Relaxation rate of a birth–death process with saturable gain

A count n = 0, 1, 2, … rises by one at rate b(n) = 12(n + 1)/(n + 3) (saturable gain) and falls by one at rate d(n) = n + 6n/(n + 3) (decay + Michaelis–Menten removal). Bound the generator's gap Δ, with no cut-off on n.

Bounds are rounded outwards (lower ones down, upper ones up), and the constant B in Hardy's inequality is rounded up. Percentages come from the printed bounds.

For any observable f, the differences f(n+1) − f(n) decay under a tridiagonal matrix whose row n is −d(n), a(n) = b(n) + d(n+1), −b(n+1). Constants drop out, so its lowest level is Δ. A positive trial vector with successive ratios v(n) gives Chen's Barta-type bound Δ ≥ inf κ(n), κ = a(n) − d(n)/v(n−1) − b(n+1)v(n).
With v = 1, κ = (n² + 7n + 6)/[(n + 3)(n + 4)], and runs 0.5, 0.7, 0.8, 6/7, 25/28, 11/12, …. Its least value is at n = 0, so Δ ≥ 1/2.

From π(n+1)/π(n) = b(n)/d(n+1), the equilibrium π runs 0.045, 0.072, 0.098, 0.117, 0.126, 0.124, 0.111, 0.093, 0.072, 0.052, 0.036, 0.023, 0.014, 0.0082, 0.0046, 0.0024, …, with median 5. Hardy's inequality gives Δ ≥ 1/(4B), where B is the largest product of a tail's probability and the resistance Σ1/(πb) between it and the median. From the unrounded π, the largest on each side are 0.2140 × 3.414 for n ≤ 2 and 0.2150 × 2.985 for n ≥ 8. So Δ ≥ 1/(4 × 0.731) ≥ 0.341.

To force κ ≥ x, take p(n) = b(n+1)v(n) from the pivots p(n) = a(n) − x − b(n)d(n)/p(n−1):
n | b | d | a | p at x = 0.88, rounded down | at 0.89, up
0 | 4 | 0 | 6.5 | 5.62 | 5.61
1 | 6 | 2.5 | 10.4 | 6.85 | 6.837
2 | 7.2 | 4.4 | 13.2 | 7.695 | 7.677
3 | 8 | 6 | 108/7 | 8.31 | 8.287
4 | 60/7 | 52/7 | 485/28 | 8.779 | 8.748
5 | 9 | 8.75 | 19 | 9.149 | 9.108
6 | 28/3 | 10 | 308/15 | 9.451 | 9.396
7 | 9.6 | 11.2 | 1208/55 | 9.707 | 9.631
8 | 108/11 | 136/11 | 513/22 | 9.932 | 9.825
9 | 10 | 13.5 | 320/13 | 10.14 | 9.985
10 | 132/13 | 190/13 | 2354/91 | 10.35 | 10.12
11 | 72/7 | 110/7 | 948/35 | – | 10.23
12 | 10.4 | 16.8 | 28.275 | – | 10.31
13 | 10.5 | 17.875 | 1001/34 | – | 10.35
14 | 180/17 | 322/17 | 520/17 | – | 10.33
15 | 32/3 | 20 | 1808/57 | – | 10.18
16 | 204/19 | 400/19 | 6239/190 | – | 9.743
17 | 10.8 | 22.1 | 1188/35 | – | 8.556
18 | 76/7 | 162/7 | 2698/77 | – | 4.782
19 | 120/11 | 266/11 | 9140/253 | – | −19.92
As p(10) ≥ b(11), continue with v = 1. Then κ(11 + j) − 0.88 ≥ (3j² + 87j + 480)/[25(j + 14)(j + 15)] ≥ 0, so Δ ≥ 0.88. The pivot −19.92 shows that a finite block has a level at or below 0.89, so Δ ≤ 0.89.

The same two tests, with x optimized:
pivots kept | tail v | Δ ≥ | Δ ≤ | width over the best upper bound | seconds
4 | 1 | 0.778 | 2.36 | 178% | 0.08
7 | 1 | 0.855 | 1.44 | 66% | 0.08
11 | 1 | 0.8832 | 1.02 | 15% | 0.09
14 | 1 | 0.88742 | 0.921 | 3.8% | 0.08
18 | 1 | 0.888217 | 0.8911 | 0.32% | 0.09
21 | 1 | 0.888258 | 0.88855 | 0.033% | 0.09
25 | 1 | 0.888261 | 0.888270 | 0.0010% | 0.09

So 0.888261 ≤ Δ ≤ 0.888270, a width of 0.0010% of the upper bound. Hardy reaches 38% of that bound, and v = 1 reaches 56%. The test function n has ⟨b⟩/Var n ≈ 8.54/9.58, about 1.00 times that bound (uncertified).